A particle in a heptomino

A · · ·
B · · C
D E F G

A to G are unit squares. Bound the lowest eigenvalue λ of the continuum −∇² in the lettered region, with ψ = 0 on its walls. Then bound the probabilities of some well-occupied squares.

Bounds, including those on probabilities, are rounded outwards (lower ones down, upper ones up). Gaps and the probabilities' ranges come from the printed bounds.

Enlarging the region lowers λ, so the enclosing 4×3 box gives λ ≥ π²(1/16 + 1/9) ≥ 1.713. Rounding it into a disc of the same area 7 also lowers it (Faber–Krahn), so λ ≥ 2.4048²π/7 ≥ 2.595. Along a wall-to-wall chord of length ℓ, the kinetic energy is at least π²/ℓ² per unit probability. Summed over the axis-parallel chords through a point, 1/ℓ² is 1/16 + 1/9 = 25/144 in D; 1/16 + 1/4 = 5/16 in G; 1/16 + 1 = 17/16 in E and F; 1/9 + 1 = 10/9 in A and B; 1/4 + 1 = 5/4 in C. So λ ≥ 25π²/144 ≥ 1.713.

The inscribed 4×1 rectangle DEFG gives λ ≤ 17π²/16 ≤ 10.49. A better trial state mixes the normalized ground states of three rectangles, each extended by zero: u₁ on DEFG (4×1, level 10.49), u₂ on ABD (1×3, level 10.97) and u₃ on CG (1×2, level 12.34). Where they overlap, (∫uᵢuⱼ, ∫∇uᵢ·∇uⱼ) is (0.0859, 0.148) for u₁u₂; (0.144, 0.445) for u₁u₃. These are rounded to the safe side, and ψ = 5u₁ + 3u₂ + 2u₃ has ∫ψ² ≥ 43.457 and ∫|∇ψ|² ≤ 423.68, so λ ≤ 9.750.

Hersch's method gives each shared edge its own number p, and adds p∫ψ² over that edge to the energy on one side and −p∫ψ² on the other, which changes nothing in total. Each square then separates into intervals with these Robin coefficients at their ends (∞ at walls), and λ is at least the lowest square's level. The table gives each interval's two coefficients and its ground state, with rounded constants and coordinates measured within the square, and adds up the exact levels, each rounded down.

square | x ends: ground state | y ends: ground state | level ≥
A | (∞, ∞): sin(πx) | (−1.4, ∞): sinh(1.14(1−y)) | 9.86 − 1.31 = 8.55
B | (∞, ∞): sin(πx) | (−1.2, 1.4): sinh(1.18(1−y) + 1.2) | 9.86 − 1.40 = 8.46
C | (∞, ∞): sin(πx) | (−1.4, ∞): sinh(1.14(1−y)) | 9.86 − 1.31 = 8.55
D | (∞, 1): sin(2.03x) | (∞, 1.2): sin(2.09y) | 4.11 + 4.37 = 8.48
E | (−1, 0.2): cosh(1.15(1−x) + 0.18) | (∞, ∞): sin(πy) | −1.33 + 9.86 = 8.53
F | (−0.2, −0.9): cosh(1.18x − 0.17) | (∞, ∞): sin(πy) | −1.39 + 9.86 = 8.47
G | (0.9, ∞): sin(1.99(1−x)) | (∞, 1.4): sin(2.15y) | 3.97 + 4.61 = 8.58

Hence λ ≥ 8.46, set by B. Subdividing tightens this. Each row below uses the optimal p on its grid for the lower bound, and Rayleigh–Ritz with piecewise biquadratic functions for the upper one. Graded parts grow as 1:3:5:… from both ends.

parts per side | numbers p | functions | lower | upper | gap/upper | time
1 | 6 | 13 | 8.51 | 9.36 | 9.1% | 7 ms
2 equal | 40 | 81 | 8.70 | 9.22 | 5.6% | 10 ms
4 equal | 192 | 385 | 8.91 | 9.15 | 2.6% | 20 ms
8 equal | 832 | 1665 | 9.02 | 9.13 | 1.2% | 70 ms
8 graded | 832 | 1665 | 9.070 | 9.121 | 0.56% | 70 ms
16 graded | 3456 | 6913 | 9.104 | 9.119 | 0.16% | 0.4 s

The certificate's 8.46 closes 90% of the gap between Faber–Krahn's 2.595 and the upper bound 9.119.

Add a potential ±v where the ground state has probability P. As a trial state it gives λ(±v) ≤ λ ± vP, so with λ ≤ 9.119, Hersch's lower bounds on λ(+v) and λ(−v) confine P.

place | v | λ(+v) ≥ | λ(−v) ≥ | proved range of P | best trial state
D | 0.5 | 9.220 | 8.895 | 20.2% to 44.8% | 33.1%
E | 1 | 9.264 | 8.843 | 14.5% to 27.6% | 21.0%
B | 0.5 | 9.154 | 9.009 | 7.0% to 22.0% | 14.2%
G | 0.5 | 9.138 | 8.979 | 3.8% to 28.0% | 13.6%